Sum-rule bounds on the polarizability of germylene

Germylene, GeH₂, lies in the yz plane, with z pointing from Ge along the bisector of its two equal bonds. It has Ge–H = 1.60 Å and ∠HGeH = 91°. Ĥ is the Coulomb Hamiltonian of 6 electrons (28 more are frozen) in 6 orbitals: 8a₁² 4b₂² 9a₁² of Hartree–Fock (RHF) in aug-cc-pVDZ, and the 3 virtual combinations spanning their coupled response to an electric field along x. Its rounded integrals define a finite-basis problem, not the continuum one. Energies are in Eh, with totals counted from E(RHF) = −2076.445 Eh. The Fock levels are 8a₁ −0.674 (67% on Ge), 4b₂ −0.437 (61% on H), 9a₁ −0.338 (79% on Ge), v₁ 0.010, v₂ 0.252 and v₃ 0.254. Percentages are uncertified weights of orbitals on sets of like atoms and, below, of vectors in excitations i → a of the RHF determinant (only the largest are listed).

ψ is the lowest of 52 ¹A₁ states (in C₂v). An excited state n, at ω above it, has strength s = |⟨n|X|ψ⟩|², where X sums the electrons' coordinates. Bound α_xx = 2Σs/ω in atomic units, from the sums m_k = Σsωᵏ, which are expectation values in ψ, and a sharp floor under ω. Bounds are rounded outwards. Widths are taken from the printed bounds; other table entries, intermediate steps and diagnostics use unrounded values.

X takes ψ into 43 excited ¹B₁ states, as 29% 8a₁ → v₁, 28% 9a₁ → v₃ and 26% 4b₂ → v₂. The lowest (99% 9a₁ → v₁) has ω ≥ Δ = 0.130. Both ψ and Δ come from an untimed diagonalization, and are then verified. The sums are m₀ = 5.86376, m₁ = 2.61368, m₂ = 1.21761 and m₃ = 0.579204. Putting every ω at Δ gives Unsöld's α_xx ≤ 2m₀/Δ = 11.728/0.130 ≈ 90.3. The mean is a₁ = m₁/m₀ = 0.44573, so by convexity α_xx ≥ 11.728/0.44573 ≈ 26.3. With the variance b₁² = m₂/m₀ − a₁² ≈ 0.00897, the worst case is a 2×2 matrix with elements a₁, b₁ and a* that has one level at Δ. That needs a* = 0.130 + 0.00897/(0.44573 − 0.130) ≈ 0.1584, so α_xx ≤ 11.728/(0.44573 − 0.00897/0.1584) ≈ 30.2. From m₃ the true element is a₂ ≈ 0.2477, and 11.728/(0.44573 − 0.00897/0.2477) ≈ 28.6 is a lower bound again. In general the sums through m_2k fix k Lanczos steps, and α_xx = 2m₀/(a₁ − b₁²/(a₂ − b₂²/…)). As the derivatives of 1/ω alternate in sign, this is too low when cut off after a_k (Gauss), and too high when closed by the a* that puts a pole at Δ (Radau):
k | a_k | b_k | a* | α_xx ≥ | ≤ | width/middle
1 | 0.4457 | 0.09471 | 0.1584 | 26.3 | 30.2 | 14%
2 | 0.2477 | 0.2068 | 0.6087 | 28.6 | 29.7 | 3.8%
3 | 0.8290 | 0.4519 | 1.057 | 29.31 | 29.62 | 1.1%
4 | 1.243 | 0.3446 | 0.7683 | 29.553 | 29.601 | 0.16%
5 | 1.102 | 0.6376 | 1.350 | 29.584 | 29.599 | 0.051%
6 | 1.436 | 0.3792 | 1.798 | 29.5969 | 29.5981 | 0.0041%

The 6 steps take 0.6 ms. At k = 2, Gauss puts the rounded strengths 0.813 at 0.210 and 5.050 at 0.484, and Radau 0.413 at 0.130, 5.310 at 0.463 and 0.141 at 0.709. The uncertified spectrum's main lines are 0.394 at 0.130 (99% 9a₁ → v₁), 1.15 at 0.404 (97% 9a₁ → v₃) and 3.97 at 0.482 (69% 4b₂ → v₂). Radau's pole at Δ gives 21% of its bound, and the real level 21% of α_xx. The upper side has 7.4% of the unrounded slack. The oscillator strengths sum to 2m₁ = 5.23, against 6 active electrons.

For comparison, coupled Hartree–Fock with all electrons and all of aug-cc-pVDZ gives α_xx = 31.7 (uncertified). At a frequency ν < 0.130, 2/ω becomes 1/(ω − ν) + 1/(ω + ν). At k = 6, the ν² coefficient of α_xx lies in [469.81, 470.39], and α_xx(ν) in:
ν | k = 1 | k = 2 | k = 6
0.039 | [26.5, 31.1] | [29.0, 30.5] | [30.3666, 30.3689]
0.078 | [27.1, 35.0] | [30.4, 34.0] | [33.697, 33.710]
0.12 | [28.3, 74.6] | [33.7, 68.0] | [65.62, 66.28]